Bose–Hubbard model on the honeycomb lattice at fixed chemical potential: moment bootstrap

Each site of the infinite honeycomb lattice holds any number of bosons, n = b†b. A site has 3 neighbours.
H = −Σ_⟨ij⟩ (b_i†b_j + h.c.) + 3 Σ n_i(n_i − 1) − (15/2) Σ n_i.
Bound e, the lowest energy per site over all particle numbers.

Bounds and proved ranges are rounded outwards (lower ends down, upper ends up). Gaps come from the rounded bounds.

For a first lower bound, dropping (b_i − b_j)†(b_i − b_j) ≥ 0 from every bond leaves 3n(n − 1) − (21/2)n on each site. For n = 0, 1, 2, … this convex function starts 0, −21/2, −15, −27/2, −6, so e ≥ −15.

Trial states give the upper bounds −12.074 from a mean-field product with ⟨n⟩ = 2.09 and |⟨b⟩| = 1.31; −12.155 from a product of clusters of 4 sites.

The bootstrap works with the moments of a large periodic lattice's ground state, which stays a ground state when averaged over the space group, complex conjugation and the global phase. Let 1 be a neighbour of site 0, and average over the choices. Then
e = −(15/2)⟨n⟩ + 3⟨b†²b²⟩ − 3⟨b₀†b₁⟩.
Minimizing this under constraints that the ground state obeys gives a lower bound. For any operators O, the matrix ⟨O†O′⟩ is positive (positivity), and ⟨[H, O]⟩ = 0 (stationarity). As no O can lower the energy, the matrix G(O, O′) = ½⟨O†[H, O′] + O′†[H, O]⟩ is positive too (stability). For example,
G(b, b) = (15/2)⟨n⟩ − 6⟨b†²b²⟩ + 3⟨b₀†b₁⟩
G(b†, b†) = −15/2 + (9/2)⟨n⟩ + 6⟨b†²b²⟩ − 3⟨b₀†b₁⟩
G(n, n) = 3⟨b₀†b₁⟩
G(b², b²) = 9⟨b†²b²⟩ − 12⟨b†³b³⟩ + 6⟨b₀†²b₀b₁⟩
G(b†b², b†b²) = (3/2)⟨b†²b²⟩ − (21/2)⟨b†³b³⟩ − 6⟨b†⁴b⁴⟩ + 6⟨b₀†²b₀b₁⟩ + 3⟨b₀†³b₀²b₁⟩
G(b†², b†²) = −18 + 36⟨n⟩ + 63⟨b†²b²⟩ + 12⟨b†³b³⟩ − 12⟨b₀†b₁⟩ − 6⟨b₀†²b₀b₁⟩
G(b, b†b²) = (3/2)⟨b†²b²⟩ − 6⟨b†³b³⟩ + 3⟨b₀†²b₀b₁⟩

The first rung is positivity for the operators 1, b₀², b₀³, and b, b† and n on site 0 and its 3 neighbours. Later rungs add stationarity and stability, which grow with the moments in use, and these groups of operators with their adjoints (not counting any that the first rung has):
hops (24 operators): b_i†b_j, n_j on bonds with an end within one step
far (30 operators): b within three steps
two-step (18 operators): b_i†b_k for two-step paths that contain site 0
cubics (104 operators): b_i, n_i b_i, n_i b_j, b_i†b_j² on the hops' bonds
pairs (37 operators): b_i², b_i b_j there
quartics (55 operators): b_i†²b_i², b_i†²b_i b_j, n_i n_j there
integers: ⟨O†(n₀ − m)(n₀ − m − 1)O′⟩ is positive, for m = 0…3 and O of degree 2 or less
Each dual certificate is checked in interval arithmetic. Its residual is controlled by a priori bounds ⟨b†ᵏbᵏ⟩ ≤ 2.8, 4.9, 6.7, 6.9, … for k = 1, 2, …, which follow from G(bᵏ, bᵏ) ≥ 0.

Each row keeps the earlier constraints. Where there was a choice, the first column shows the gap that each candidate would leave, and the best was taken. Gaps to −12.155 are relative to the size of the best trial state's hopping energy, which is 5.18.
gap if added | added | moments | largest matrix | e ≥ | gap | seconds (other candidates excluded)
– | first rung | 7 | 5 | −15.188 | 59% | 0.02
– | stationarity and stability | 11 | 5 | −15.188 | 59% | 0.02
hops 11%, far 59%, two-step 34%, cubics 21%, pairs 59%, quartics 41%, integers 55% | hops | 111 | 29 | −12.706 | 11% | 0.1
far 11%, two-step 9.4%, cubics 7.2%, pairs 7.8%, quartics 6.1%, integers 11% | quartics | 316 | 84 | −12.469 | 6.1% | 0.7
far 6.1%, two-step 5.4%, cubics 5.0%, pairs 6.1%, integers 5.8% | cubics | 1182 | 84 | −12.416 | 5.0% | 6
far 4.8%, two-step 4.6%, pairs 5.0%, integers 5.0% | two-step | 1360 | 102 | −12.393 | 4.6% | 7
far 4.3%, pairs 4.6%, integers 4.6% | far | 1470 | 102 | −12.377 | 4.3% | 10
pairs 4.3%, integers 4.2% | integers | 1560 | 102 | −12.375 | 4.2% | 11
– | pairs | 1641 | 102 | −12.375 | 4.2% | 13
The last rung has 117 stationarity equations. Its gap is 7.4% without stability, 7.2%* without quartics, 5.4% without hops, 5.4% without cubics, 4.8% without two-step, 4.6% without far, 4.3% without stationarity, 4.3% without integers and still 4.2% without pairs. An asterisk means that the solver stalled short of the optimum, and the entry is the best that was certified with those constraints or some of them.

Some optimal moments of the first and last rungs follow. They are uncertified, and quantities at an optimum use their unrounded values. Extremizing a moment on the last rung, with the energy held below the best trial state's, proves a range for it. A dash marks a first-rung moment that isn't in e, or a range that wasn't calculated.
moment | first rung | last rung | proved range
⟨n⟩ | 2.25 | 2.11 | 1.98 to 2.21
⟨b†²b²⟩ | 2.81 | 2.90 | 2.49 to 3.23
⟨b₀†b₁⟩ | 2.25 | 1.76 | 1.55 to 1.84
⟨n₀n₁⟩ | – | 4.320 | –
⟨b†³b³⟩ | – | 2.204 | –
At the last optimum, G(b, b†b²)² ≤ G(b, b) G(b†b², b†b²) reads 0.170² ≤ 3.68 × 3.22. The bounds leave open whether the density is exactly 2. In all, −12.375 ≤ e ≤ −12.155. Fitted to the last rung's moments, the operator A ≈ b₀ + 0.78n₀b₀ − 0.74 Σ_j b_j + 0.14n₀ Σ_j b_j − 0.19 Σ_j n_j b_j has ⟨A†A⟩ = 0.029 before rounding, against 2.1 for its first term alone, so its square is a nearly tight constraint.

With stationarity, stability, hops, quartics and cubics added, at other chemical potentials:
coefficient of Σ n | e ≥ | trial state's e | ⟨n⟩
−9/2 | −6.87 | −6.63 | 1.43 to 1.73
−6 | −9.45 | −9.20 | 1.69 to 1.98
−9 | −15.77 | −15.49 | 2.22 to 2.48
−21/2 | −19.51 | −19.22 | 2.48 to 2.74